Weighted cluster bounds for the Kondo–Heisenberg model on the triangular bilayer at n = 2/3

Spin-½ electrons move on an infinite two-dimensional lattice with sites A and B in each cell. Each site i also has a localized spin ½, labelled i′. Each cell's bonds, with the far end's cell offset in brackets, are of two types:
  α: A–A(1,0), B–B(1,0), A–A(0,1), B–B(0,1), A–A(1,1), B–B(1,1), with t = 1, J′ = 2
  β (between the layers): A–B, with t = 2, J′ = 8
Each site has seven bonds.

  H = Σ_bonds [−t T_ij + J′ S_i′·S_j′] + Σ_sites J_K S_i·S_i′,

with T_ij = Σ_σ (c†_iσ c_jσ + h.c.), n_i = n_i↑ + n_i↓ and S_i the spin at i. Here J_K = 0.5. There are n = 2/3 electrons per site, or 4/3 per cell, and e is the ground-state energy per site. How well do clusters of 2 to 6 sites bound e from below?

Bounds are rounded outwards (lower ones down, upper ones up), and levels are rounded down unless marked “about”. Unless stated otherwise, gaps and percentages come from the printed numbers.

Single bonds. Sharing each site's terms equally among its bonds writes H − μ Σ n_i, with μ = −7, as a sum of two-site operators h.
  α, 6 per cell: h = −T_12 + 2 S_1′·S_2′ + (1/14)(S_1·S_1′ + S_2·S_2′) + (n_1 + n_2). With N = 0 to 4 electrons the lowest levels are −1.5, −1.5003, −1.5005, 0.4997 and 2.5.
  β, 1 per cell: h = −2 T_12 + 8 S_1′·S_2′ + (1/14)(S_1·S_1′ + S_2·S_2′) + (n_1 + n_2). The levels are −6, −7.0001, −8.0002, −5.0001 and −2.
A cell has ⟨Σ n_i⟩ = 4/3, so e ≥ [6 × (−1.5005) − 8.0002 − 7 × 4/3]/2 ≥ −13.1683.

Upper bounds come from trial states. Uncorrelated sites, filled at random so as to minimize just the on-site terms, have energy −0.25. A Fermi sea among frozen local spins (hardly any net spin) gives e ≤ −4.1364. Separate strips holding 3/7 of the bonds, in matrix-product states of bond dimension 120, give e ≤ −4.9884. A gap is the distance from a lower bound to −4.9884, relative to the energy −0.25 + 4.9884 = 4.7384 gained over the uncorrelated sites.

Anderson's clusters. Averaging a ground state over the lattice's symmetries keeps its energy and gives equivalent terms equal means. All sites are equivalent. So if a cluster operator h has the same total coefficient, for each type of term, as one cell of H − μ Σ n_i, then 2e − (4/3)μ = ⟨h⟩, which is at least the lowest level λ of h over all sectors of particle number and Sᶻ. Each bound has its own best μ, and a cluster's means refer to a mixture of the lowest states of h with the right density. The table gives the lower bound on e when each total is shared equally, and when the shares are optimized. Sites are named by position, so B10 is site B of cell (1,0).
row | sites | shape | bonds | largest sector | equal weights | optimized | gap | seconds
(a) | A00 B00 A01 | path | 1α 1β | 56 | −11.4713 | −10.4802 | 116% | <0.1
(b) | A00 B00 A01 B01 | 4-ring | 2α 2β | 346 | −9.8137 | −9.8137 | 102% | <0.1
(c) | A00 B00 A01 A11 | triangle, one dangling site | 3α 1β | 346 | −9.0491 | −8.0802 | 65% | 0.3
(d) | A00 B00 A01 B01 A11 | triangle, 4-ring | 4α 2β | 2252 | −7.9273 | −7.8053 | 59% | 1
(e) | A00 B00 A01 A10 A11 | two triangles, one dangling site | 5α 1β | 2252 | −8.2940 | −7.2156 | 47% | 5
(f) | A00 B00 A01 B01 A11 B11 | two triangles, three 4-rings | 6α 3β | 15184 | −7.6752 | −7.6752 | 57% | 23
Optimized, (e) with 5 sites beats every equal-weight row.

Number the sites as listed, from 1. Row (a) has bonds α 13, β 12. Its optimized weights, at μ = −4.13, round to
  h = −6 T_13 − 2 T_12 + 0.36 S_1·S_1′ + 0.18 S_2·S_2′ + 0.46 S_3·S_3′ + 12 S_1′·S_3′ + 8 S_1′·S_2′ + 5.42 n_1 − 0.58 n_2 + 3.42 n_3.
With 0, 1, 2, … electrons the lowest levels are about −10.29, −12.94, −15.454, −15.436, −15.20, −4.50, 6.23. The proved minimum gives e ≥ [−15.4537 − 4.13 × 4/3]/2 ≥ −10.4802.

Row (c) has bonds α 13 14 34, β 12. Its optimized weights, at μ = −0.88, round to
  h = −5.57(T_13 + T_14)/2 − 0.43 T_34 − 2 T_12 + 0.99 S_1·S_1′ + 0.01 S_2·S_2′ + 10.2(S_1′·S_3′ + S_1′·S_4′)/2 + 1.8 S_3′·S_4′ + 8 S_1′·S_2′ + 2.43 n_1 + 0.19 n_2 − 0.86(n_3 + n_4)/2.
The levels are about −7.35, −11.20, −14.987, −14.992, −14.996, −14.996, −14.996, −9.49, −3.83. The proved minimum gives e ≥ [−14.9961 − 0.88 × 4/3]/2 ≥ −8.0848. A separate certificate, not shown, has less rounded coefficients, and its own minimum over all particle numbers gives −8.0802.

Row (d) has bonds α 13 15 24 35, β 12 34. Its optimized weights, at μ = −1.44, round to
  h = −0.85 T_13 − 4.58(T_15 + T_35)/2 − 0.57 T_24 − 2(T_12 + T_34)/2 + 0.94(S_1·S_1′ + S_3·S_3′)/2 − 0.03(S_2·S_2′ + S_4·S_4′)/2 + 0.09 S_5·S_5′ + 4.65 S_1′·S_3′ + 6.9(S_1′·S_5′ + S_3′·S_5′)/2 + 0.45 S_2′·S_4′ + 8(S_1′·S_2′ + S_3′·S_4′)/2 + 0.37(n_1 + n_3)/2 + 0.84(n_2 + n_4)/2 + 1.67 n_5.
The levels are about −7.35, −10.52, −13.683, −13.689, −13.694, −13.693, −13.670, −11.67, −9.64, −5.63, −1.59. The proved minimum gives e ≥ [−13.6945 − 1.44 × 4/3]/2 ≥ −7.8073. A separate certificate with less rounded coefficients gives −7.8053.

Row (e) has bonds α 13 14 15 35 45, β 12. In its certificate, at μ = −1.08, h is the sum over rows of the coefficient times the average of the operators.
operators | equal share | mean at equal shares (uncertified) | optimized coefficient, rounded
T_ij on α bonds, total −6:
  T_13, T_14 | 2/5 | 0.70 | −3.35
  T_15 | 1/5 | 0.81 | −1.38
  T_35, T_45 | 2/5 | 1.05 | −1.27
S_i·S_i′, total 1:
  S_1·S_1′ | 1/5 | 0.002 | 0.95
  S_2·S_2′ | 1/5 | −0.06 | 0.05
  S_3·S_3′, S_4·S_4′ | 2/5 | −0.03 | 0
  S_5·S_5′ | 1/5 | 0.03 | 0
S_i′·S_j′ on α bonds, total 12:
  S_1′·S_3′, S_1′·S_4′ | 2/5 | −0.09 | 6.11
  S_1′·S_5′ | 1/5 | 0.05 | 4.23
  S_3′·S_5′, S_4′·S_5′ | 2/5 | −0.50 | 1.66
n_i, total 2.16:
  n_1 | 1/5 | 0.87 | 1.84
  n_2 | 1/5 | 0.97 | 0.52
  n_3, n_4 | 2/5 | 0.39 | 0
  n_5 | 1/5 | 0.71 | −0.2
The terms that leave no choice add −2 T_12 + 8 S_1′·S_2′.
The levels are about −7.06, −10.06, −12.994, −12.994, −12.994, −12.993, −12.992, −12.22, −11.45, −7.17, −2.74. The proved minimum gives e ≥ [−12.9944 − 1.08 × 4/3]/2 = −7.2172. A separate certificate with less rounded coefficients gives −7.2156. Equal weights let ⟨n_2⟩ exceed ⟨n_3⟩ by 0.58, and the optimum brings both to about 0.67.

Reweighting (e) gains 1.0784, or 33% of its gap at equal weights. By the unrounded bounds of separate runs, reweighting only S_i·S_i′ with S_i′·S_j′ gives 70% of that gain, only n_i gives 20% and only T_ij gives 9%. Reweighting all but S_i·S_i′ with S_i′·S_j′ gives 28%, all but n_i gives 79% and all but T_ij gives 92%.

The gap 2.2272 of (e) splits among the terms of H by the difference of their uncertified means:
term | coefficient per site | mean in the bound | in the best trial state | part of the gap
T_ij on α bonds | −3 | 0.90531 | 0.18299 | 2.167
T_ij on β bonds | −1 | 0.96701 | 1.33230 | −0.365
S_i·S_i′ | 0.5 | −0.01098 | −0.01014 | 0.0004
S_i′·S_j′ on α bonds | 6 | −0.14975 | −0.03586 | 0.683
S_i′·S_j′ on β bonds | 4 | −0.65716 | −0.72173 | −0.258

Result: −7.2156 ≤ e ≤ −4.9884, a gap of 47%. The lower bound comes from the separate certificate for row (e). The best mean-field energy found, −4.1364, is too high by 0.8520 to 3.0792.